Error bounds on the electron repulsion of triplet CCO

CCO is linear, in the order C–C′–O along z. It has C–C′ = 1.36 Å and C′–O = 1.17 Å. Ĥ is the Coulomb Hamiltonian of 8 electrons (12 more are frozen) in 9 orbitals: 1π⁴ 7σ² 2π² of Hartree–Fock (ROHF) in cc-pVDZ, and the 4 virtual combinations closest to the STO-3G space. Its rounded integrals define a finite-basis problem, not the continuum one. Energies are in mEh, with totals counted from E(ROHF) = −150.467 Eh. The spin-averaged Fock levels are 1π −656 (69% on O), 7σ −492 (91% on C), 2π −206 (68% on C), 3π 288 (52% on C′), 8σ 502 (48% on C′) and 9σ 1130 (50% on C′). Percentages are uncertified weights of orbitals on atoms and, below, of vectors in excitations i → a of the ROHF determinant (only the largest are listed).

ψ is the lowest of 1902 ³A₂ states (in C₂v), and A is the electron repulsion, Σ1/r_ij over pairs of the 8 active electrons (in Eh). Operators are projected on these states. Enclose ⟨A⟩ in ψ from the means E, a and standard deviations σ, Δ of Ĥ, A in trial states φ: configuration interaction truncated by excitation rank. A sharp floor under the second level may be used. Bounds are rounded outwards. Widths are taken from the printed bounds; other table entries, intermediate steps and diagnostics use unrounded values.

As an exception, ratios quoted in the text come from the printed numbers. Bounds on sin θ are rounded up, and the worst-case cos θ down.

On the ³A₂ states, verified factorizations give A₋ = 9.97 ≤ A ≤ A₊ = 16.1. The determinant's Δ² = 0.476² is 25% 2π → 3π, 17% 1π² → 3π² and 13% 7σ → 8σ, and its σ² = 323² is 37% 1π² → 3π², 18% 1π² → 2π 3π and 9.6% 7σ 2π → 3π 8σ. The second ³A₂ level (77% 1π → 2π), rounded down, is β = 136. A verified Cholesky factorization of Ĥ − β plus a rank-one term proves that only ψ lies below it (this step needs the whole matrix, and is not timed below).

Write ψ = φ cos θ + χ sin θ, with χ ⊥ φ. Any admixture of levels above β adds to the spread of φ's energy, so (Temple, Eckart) tan θ ≤ σ/(β − E), which for CISD is 113.1/(136 + 76.8): at worst, sin θ = 0.470 and cos θ = 0.8826. If B ⪰ 0 has mean b in φ, Cauchy–Schwarz gives ⟨B⟩ ≥ ⟨ψ|B|φ⟩²/b ≥ (b cos θ − Δ sin θ)²/b for a positive bracket (Weinhold). Here a = 10.253 and Δ = 0.3585. For B = A − 9.97 the bracket is 0.283×0.8826 − 0.3585×0.470 = 0.081, so ⟨A⟩ ≥ 9.97 + 0.081²/0.283 ≈ 9.99. For B = 16.1 − A the bracket is 5.847×0.8826 − 0.3585×0.470 = 4.992, so ⟨A⟩ ≤ 16.1 − 4.992²/5.847 ≈ 11.84.

The same steps for each trial state, with the milliseconds taken to find it, give:
φ | dimension | ms | E | σ | a | Δ | sin θ ≤ | lower | upper
ROHF | 1 | <0.1 | 0.0 | 323 | 10.384 | 0.476 | 0.922 | A₋ | 15.55
CIS | 17 | 0.2 | −6.4 | 313 | 10.368 | 0.467 | 0.911 | A₋ | 15.44
CISD | 145 | 0.9 | −76.8 | 113 | 10.253 | 0.358 | 0.470 | 9.99 | 11.84
CISDT | 625 | 15 | −81.4 | 58.9 | 10.247 | 0.344 | 0.262 | 10.08 | 10.82
CISDTQ | 1332 | 160 | −82.7 | 13.8 | 10.244 | 0.340 | 0.0630 | 10.20 | 10.31
CISDTQ5 | 1782 | 400 | −82.8 | 2.39 | 10.244 | 0.340 | 0.0110 | 10.236 | 10.252
CISDTQ56 | 1896 | 470 | −82.8 | 0.0368 | 10.24353 | 0.340 | 0.000169 | 10.24341 | 10.24365

The ROHF value, 10.384023, is first excluded by CISDTQ, and CISDTQ56 proves that correlation in this space lowers ⟨A⟩ by 0.14037 to 0.14062 Eh. The width at CISDTQ56 is 0.17% of 0.140, the distance from ROHF's 10.384 to the uncertified true 10.244.

Diagonalization (uncertified) gives E₀ = −82.79 and ⟨A⟩ = 10.243533, and locates the slack. For some of the trial states, the table compares the bound on sin θ that an exact E₀ would allow with the true value, and then shows what the error χ is made of and how much it changes ⟨A⟩:
φ | E − E₀ | Eckart's √((E − E₀)/(β − E₀)) | true sin θ | χ | unsigned cosine of χ and (A − a)φ | linear term, sin 2θ ⟨χ, Aφ⟩ | ⟨A⟩ − a
CISD | 6.0 | 0.17 | 0.061 | 71% triples | 0.28 | −0.012 | −0.0099
CISDT | 1.4 | 0.081 | 0.026 | 89% quadruples | 0.23 | −0.0042 | −0.0035
CISDTQ | 0.056 | 0.017 | 0.0044 | 93% 5-fold excitations | 0.060 | −0.00018 | −0.00016
CISDTQ5 | 0.0014 | 0.0026 | 0.00059 | 98% 6-fold excitations | 0.010 | −4.0×10⁻⁶ | −3.4×10⁻⁶

At CISDT, the bound on sin θ is 10 times the truth: it allows for an error only 219 above E₀, while the root-mean-square excitation is 2270. For CISDT, (A − a)φ is 69% singles and χ mainly quadruples, and taking the two as parallel overstates the linear term 4.3-fold.

With CISDTQ56's sin θ ≤ 0.000169, other observables are bounded too:
observable | range | ROHF | a | Δ | lower | upper
spatial extent, Σr² over the 8 active electrons, about the centre of nuclear charge (in a₀²) | [28.2, 82.3] | 64.758 | 64.0595 | 6.06 | 64.0574 | 64.0615
number of promoted electrons, the total occupation of the orbitals that ROHF leaves empty | [0, 7] | 0 | 0.11136 | 0.432 | 0.11121 | 0.11151

Varying C–C′, with new orbitals, CISDTQ56 gives:
C–C′ | β − E | σ | sin θ ≤ | range | a | Δ | lower | upper
1.20 Å | 197 | 0.0262 | 0.000133 | [10.32, 16.17] | 10.50134 | 0.298 | 10.50126 | 10.50143
1.36 Å | 219 | 0.0368 | 0.000169 | [9.97, 16.1] | 10.24353 | 0.340 | 10.24341 | 10.24365
1.60 Å | 234 | 0.0815 | 0.000348 | [9.54, 16.12] | 9.94496 | 0.387 | 9.94468 | 9.94523
1.80 Å | 241 | 0.0765 | 0.000318 | [9.32, 16.18] | 9.77197 | 0.408 | 9.77171 | 9.77224
2.20 Å | 278 | 0.0120 | 4.33×10⁻⁵ | [9.01, 16.21] | 9.648469 | 0.426 | 9.648432 | 9.648507

So ⟨A⟩ falls at each step from 1.20 Å to 2.20 Å.